Blume–Emery–Griffiths model on the breathing square lattice, with J₁, J₂, J₃, K₁ and D

The infinite breathing square lattice has sites (0,0), (3,0), (0,3), (3,3), repeated with periods (7,0) and (0,7), with metric R² = x² + y². Each site has a spin S = 0 or ±1, and H = Σ J SᵢSⱼ + Σ K Sᵢ²Sⱼ² + Σ D Sᵢ², counting each pair once, with couplings labelled by symmetry class.

class | R² | example | pairs per site
1 | 9 | (0,0) to (3,0) | 1
2 | 16 | (−4,0) to (0,0) | 1
3 | 18 | (0,0) to (3,3) | 1/2

Bound the ground-state energy per site, E₀, for (J₁, J₂, J₃, K₁, D) = (−6, 3, 2, 2, 5), (8, −1, 1, 1, 1) and (−8, −5, 7, 6, 1).

With spatial averages Q = ⟨S²⟩, C = ⟨SᵢSⱼ⟩ and X = ⟨Sᵢ²Sⱼ²⟩, the energy per site is E = J₁C₁ + J₂C₂ + (1/2)J₃C₃ + K₁X₁ + DQ. An inequality that holds in every state of a small cluster can be averaged over all the cluster's symmetry images. That makes it a linear constraint on these moments in any configuration, periodic or not. Below, a, b, c, … are the values on a cluster's sites, in order, and brackets give the classes of their pairs. Each step adds a constraint that the last optimum violates, and minimizes E again. The steps were picked from a wider search, with the final certificate known.

For (−6, 3, 2, 2, 5), E = 5Q − 6C₁ + 3C₂ + C₃ + 2X₁. Term by term, E ≥ −10 at the moments (Q, C₁, C₂, C₃, X₁) = (0, 1, −1, −1, 0).
On the pair a (0,0), b (3,0) [in class 1], the integer N = a−b has ⟨N⟩ = 0 and ⟨N²⟩ = 2Q − 2C₁, so N(N−1) ≥ 0 gives L₁ = Q − C₁ ≥ 0. It was −1 at the last optimum; now linear programming gives E ≥ −5 at (1, 1, −1, −1, 0).
On the sites of L₁, −ab + a²b² ≥ 0 in all 3² states, so L₂ = −C₁ + X₁ ≥ 0. It was −1; now E ≥ −4 at (0, 0, −1, −1, 0).
On (−4,0), (0,0) [in class 2], a² + b² + 2ab ≥ 0 in all 3² states, so L₃ = Q + C₂ ≥ 0. It was −1; now E ≥ −3 at (1, 1, −1, −1, 1).
On the right triangle a (0,0), b (3,0), c (0,3) [ab, ac in class 1; bc in 3], (2a−b−c)(2a−b−c−1) ≥ 0 gives L₄ = 3Q − 4C₁ + C₃ ≥ 0. It was −2; now E ≥ −1 at (1, 1, −1, 1, 1).
The certificate is E + 1 = 2L₂ + 2L₃ + L₄ + (1 + C₂), in which no term is negative. From above, a search of periodic cells suggests S = −1 where x + y ≡ 0, 3, 6 mod 14; otherwise S = +1 (8-site cell). Per cell SᵢSⱼ sums to 8 over 8, −8 over 8 and 4 over 4 pairs, which matches the optimum, so E₀ = −1.
Relative to the ordering energy (a uniformly random configuration’s energy minus this one’s), 38/9 + 1 = 47/9, the gap went 172%, 77%, 57%, 38%, 0, and dropping one constraint reopens it to 38% (L₂), 38% (L₃) or 38% (L₄). For general couplings the multipliers are K₁ on L₂, (3J₁ + 3K₁ + 4D)/4 on L₃, (−J₁ − K₁)/4 on L₄, (4J₂ − 3J₁ − 3K₁ − 4D)/4 on (1 + C₂) and (−J₁ − 2J₃ − K₁)/4 on (1 − C₃). Varying D alone, the proof holds for 3 ≤ D ≤ 6. Above 6 the structure is beaten by S = 0 everywhere, with moments (0, 0, 0, 0, 0).

For (8, −1, 1, 1, 1), E = Q + 8C₁ − C₂ + (1/2)C₃ + X₁. With L₁ to L₄, E ≥ −19/2 at (0, −1, 1, −1, 0).
On the sites of L₃, (b−a)(b−a−1) ≥ 0 gives L₅ = Q − C₂ ≥ 0. It was −1; now E ≥ −17/2 at (0, −1, 0, −1, 0).
On the sites of L₁, ab + a²b² ≥ 0 in all 3² states, so L₆ = C₁ + X₁ ≥ 0. It was −1; now E ≥ −15/2 at (0, −1, 0, −1, 1).
On (0,0), (3,3) [in class 3], a² + b² + 2ab ≥ 0 in all 3² states, so L₇ = Q + C₃ ≥ 0. It was −1, but (1, −1, 1, −1, 1) still reaches −15/2.
On the sites of L₄, 2a² + b² + c² + 2ab + 2ac + 2bc − a²b² − a²c² ≥ 0 in all 3³ states, so L₈ = 2Q + 2C₁ + C₃ − X₁ ≥ 0. It was −2; now E ≥ −13/2 at (1, −1, 1, 1, 1).
The certificate is E + 13/2 = L₅ + (3/2)L₆ + (1/2)L₈ + (1 − Q) + (11/2)(1 + C₁). Take S = −1 where x + y ≡ 0 mod 2; otherwise S = +1 (8-site cell). Per cell SᵢSⱼ sums to −8 over 8, 8 over 8 and 4 over 4 pairs, which matches the optimum, so E₀ = −13/2.
Relative to the ordering energy, 10/9 + 13/2 = 137/18, the gap went 39%, 26%, 13%, 13%, 0, and dropping one constraint reopens it to 20% (L₆) or 13% (L₈). Dropping just L₅ costs nothing. The simpler choice of S = −1 where x + y ≡ 0, 6 mod 7; otherwise S = +1 (4-site cell) has moments (1, −1, −1, 1, 1), so the certificate's nonzero term is L₅ = 2, and it lies 2 above the lower bound.

For (−8, −5, 7, 6, 1), E = Q − 8C₁ − 5C₂ + (7/2)C₃ + 6X₁. With L₁ to L₈, E ≥ −17/2 at (1, 1/2, 1, −1, 1/2).
On the sites of L₁, −a² − b² + a²b² ≥ −1 in all 3² states, so L₉ = 1 − 2Q + X₁ ≥ 0. It was −1/2; now E ≥ −17/3 at (2/3, 1/3, 2/3, −2/3, 1/3).
On the sites of L₄, b² + c² − ab − ac + 2bc ≥ 0 in all 3³ states, so L₁₀ = Q − C₁ + C₃ ≥ 0. It was −1/3; now E ≥ −39/8 at (3/4, 1/2, 3/4, −1/4, 1/2).
On the sites of L₄, 2a² + b² + c² − 2ab − 2ac + 2bc − a²b² − a²c² ≥ 0 in all 3³ states, so L₁₁ = 2Q − 2C₁ + C₃ − X₁ ≥ 0. It was −1/4; now E ≥ −9/2 at (2/3, 1/3, 2/3, −1/3, 1/3).
On the square a (0,0), b (3,0), c (0,3), d (3,3) [ab, ac, bd, cd in 1; ad, bc in 3], N = a−b−c+d has ⟨N⟩ = 0 and ⟨N²⟩ = 4Q − 8C₁ + 4C₃, so N(N−1) ≥ 0 gives L₁₂ = Q − 2C₁ + C₃ ≥ 0. It was −1/3; now E ≥ −15/4 at (1/2, 0, 1/2, −1/2, 0).
The certificate is E + 15/4 = L₂ + 5L₅ + (15/4)L₉ + (7/2)L₁₂ + (5/4)X₁. Take S = −1 at (−4,−4), (0,−4), (−4,0), (0,0); S = +1 at (3,3), (7,3), (3,7), (7,7); otherwise S = 0, with periods (14,0), (0,14) (16-site cell). Per cell SᵢSⱼ sums to 0 over 16, 8 over 16 and −4 over 8 pairs, which matches the optimum, so E₀ = −15/4.
Relative to the ordering energy, 10/3 + 15/4 = 85/12, the gap went 67%, 27%, 16%, 11%, 0, and dropping one constraint reopens it to 7.1% (L₂), 35% (L₅), 53% (L₉) or 11% (L₁₂). As Q = 1/2 − (1/2)L₉ + (1/2)X₁, any configuration within ε of E₀ has 1/2 − (2/15)ε ≤ Q ≤ 1/2 + (2/5)ε.

The searches whose results were kept took 0.2 s.